Contact forces on a line: energy bounds for AABBC with masses 1 : 2 : 1

Particles on a continuous line, at zero total momentum, have H = Σpᵢ²/2mᵢ − Σgᵢⱼ δ(xᵢ − xⱼ), with ħ = 1, masses m_A = 1, m_B = 2 and m_C = 1, and couplings g_AA = 3, g_AB = 3, g_AC = 4, g_BB = 1 and g_BC = 1. Like particles are bosons. Bound the bottom E of the spectrum of AABBC, and test its stability.

Bounds given as decimals are rounded outwards (lower ones down, upper ones up), and decimal values of ε down. Percentages come from the printed numbers.

Pairs. If the kinetic energy is shared out as Σaᵢⱼpᵢⱼ², with pᵢⱼ conjugate to xᵢ − xⱼ, each attractive pair contributes at least −g²/4a. With μ the reduced mass, the naive a = 1/(8μ) drops the pairs' overall motion, and Hall and Post's a = (mᵢ + mⱼ)/(2μΣm) does not. Their optimized version also mixes spectators' momenta into each pᵢⱼ (particles are numbered alphabetically). Percentages are gaps to the best upper bound, relative to its size.
The attractive pairs AA, AB, AC, BB and BC get a = (1/4, 3/16, 1/4, 1/8, 3/16) and E ≥ −9 + 4 × (−12) + 2 × (−16) − 2 + 2 × (−4/3) = −281/3 (117%), or a = (2/7, 9/28, 2/7, 2/7, 9/28) and E ≥ −63/8 + 4 × (−7) + 2 × (−14) − 7/8 + 2 × (−7/9) = −2387/36 (53%). With p₁₂ = (p₁ − p₂)/2, p₁₃ = (p₁ − p₃)/2 − (5/114)p₂ − (1/114)p₄ + (1/57)p₅, p₁₅ = (p₁ − p₅)/2 + (5/134)p₂ + (6/67)(p₃ + p₄), p₃₄ = (p₃ − p₄)/2 and p₃₅ = (p₃ − p₅)/2 + (5/69)(p₁ + p₂) + (13/138)p₄, the shares can be a = (0.36388, 0.35348, 0.50890, 0.11561, 0.13116), rounded down, and E ≥ −53.34 (23%).

Orderings. Cut space into the orderings of the particles, and split each contact's g into shares y and y′ for the two orderings that meet there. In one ordering, give the particles numbers u that step up by y from left to right. Completing the squares |∂ᵢΨ + 2mᵢuᵢΨ|², with Σmu shifted to 0, absorbs those shares and leaves the energy ε = −2[Σmu² − (Σmu)²/Σm], so E ≥ min ε. One choice is y = g/2. Another is Barta's, 2mᵢuᵢ = −∂ᵢ ln ψ for ψ = exp(−Σκᵢⱼ|xᵢ − xⱼ|) with κ = μg, and then ε is ψ's local energy. Mirror images are counted together.
Here κ = 3/2 (AA), 2 (AB), 2 (AC), 1 (BB) and 2/3 (BC).
ordering | ε for y = g/2 | 2mu from ψ | its ε
AABBC | −166/7 | −15/2, −9/2, 7/3, 13/3, 16/3 | −2107/36
AABCB | −181/7 | −15/2, −9/2, 7/3, 4, 17/3 | −2003/36
AACBB | −250/7 | −15/2, −9/2, 8/3, 11/3, 17/3 | −1915/36
ABABC | −306/7 | −15/2, −5/3, −1/2, 13/3, 16/3 | −1723/36
ABACB | −418/7 | −15/2, −5/3, −1/2, 4, 17/3 | −1619/36
ABBAC | −258/7 | −15/2, −5/3, 1/3, 7/2, 16/3 | −1771/36
ABBCA | −22 | −15/2, −5/3, 1/3, 4/3, 15/2 | −2083/36
ABCAB | −390/7 | −15/2, −5/3, 0, 7/2, 17/3 | −1547/36
ABCBA | −18 | −15/2, −5/3, 0, 5/3, 15/2 | −2075/36
ACABB | −453/7 | −15/2, −4/3, −1/2, 11/3, 17/3 | −1459/36
ACBAB | −334/7 | −15/2, −4/3, −1/3, 7/2, 17/3 | −1555/36
BAABC | −390/7 | −17/3, −7/2, −1/2, 13/3, 16/3 | −1195/36
BAACB | −514/7 | −17/3, −7/2, −1/2, 4, 17/3 | −1091/36
BABAC | −474/7 | −17/3, −7/2, 1/3, 7/2, 16/3 | −1243/36
BACAB | −114 | −17/3, −7/2, 0, 7/2, 17/3 | −1019/36
BBAAC | −370/7 | −17/3, −11/3, 1/2, 7/2, 16/3 | −1147/36
Halving is limited by BACAB, where u = (0, 3/2, 7/2, 11/2, 7) and E ≥ −2[571/4 − (49/2)²/7] = −114 (164%). Barta's choice is limited by AABBC, and gives E ≥ −2107/36 (35%).

Best shares. Maximizing min ε, with y + y′ ≥ g at each contact, is a convex problem, whose solution is rounded here. The last column compares its multipliers with the orderings' probabilities in the best one-term trial state, each rounded so that they add up to 1.
ordering | y | ε | probability
AABBC | 1.5, 2.32, 0.5, 1.24 | −43.71 | 0.073 / 0.063
AABCB | 1.5, 2.32, 1.18, −0.24 | −43.56 | 0.058 / 0.053
AACBB | 1.5, 2.98, −0.18, 0.5 | −43.72 | 0.059 / 0.054
ABABC | 2.57, 0.68, 1.3, 1.34 | −43.57 | 0.077 / 0.071
ABACB | 2.58, 0.68, 2.08, −0.34 | −43.62 | 0.061 / 0.060
ABBAC | 2.64, 0.5, 1.7, 1.25 | −43.83 | 0.085 / 0.078
ABBCA | 2.73, 0.5, 0.51, 2.75 | −43.59 | 0.073 / 0.063
ABCAB | 2.7, 0.35, 1.92, 0.26 | −43.65 | 0.061 / 0.062
ABCBA | 2.74, 0.49, 0.49, 2.74 | −43.66 | 0.034 / 0.029
ACABB | 2.44, 1.02, 1.24, 0.5 | −43.66 | 0.065 / 0.065
ACBAB | 2.6, 0.65, 1.76, 0.27 | −43.60 | 0.066 / 0.066
BAABC | 0.43, 1.5, 1.42, 1.43 | −43.68 | 0.065 / 0.075
BAACB | 0.42, 1.5, 2.3, −0.43 | −43.68 | 0.052 / 0.064
BABAC | 0.36, 1.63, 1.58, 1.4 | −43.60 | 0.074 / 0.083
BACAB | 0.3, 1.7, 1.7, 0.3 | −43.56 | 0.026 / 0.033
BBAAC | 0.5, 1.37, 1.5, 1.56 | −43.67 | 0.071 / 0.081
So E ≥ −43.83, and with six decimals in y, E ≥ −43.65 (0.95%, 0.1 s).

Upper bounds. The state exp(−Σ c × gap between neighbours) is continuous if each rate c depends only on the two groups that the gap separates, and an ordering then has weight Π1/c, as does its mirror image.
Barta's ψ has c = 15/2 (A|ABBC), 17/3 (B|AABC), 16/3 (C|AABB), 12 (AA|BBC), 55/6 (AB|ABC), 53/6 (AC|ABB), 28/3 (BB|AAC) and 29/3 (BC|AAB), and the weighted mean of its ε gives E ≤ −42.36. Rates (7, 6.6, 5.6, 11, 9.7, 9.1, 9.9, 10) give −43.03, and a sum of six such terms gives −43.24 (8.1 s).

Result. The same method bounds the fragments, whose energies are the break-up thresholds. For the whole cluster, −43.65 ≤ E ≤ −43.24. The thresholds obey E(AABC) ≥ −26.32, E(AABB) ≥ −24.17, E(ABBC) ≥ −16.82 and E(AAC) + E(BB) ≥ −14.05, and the rest are no lower than the last, so AABBC is stable by at least 16.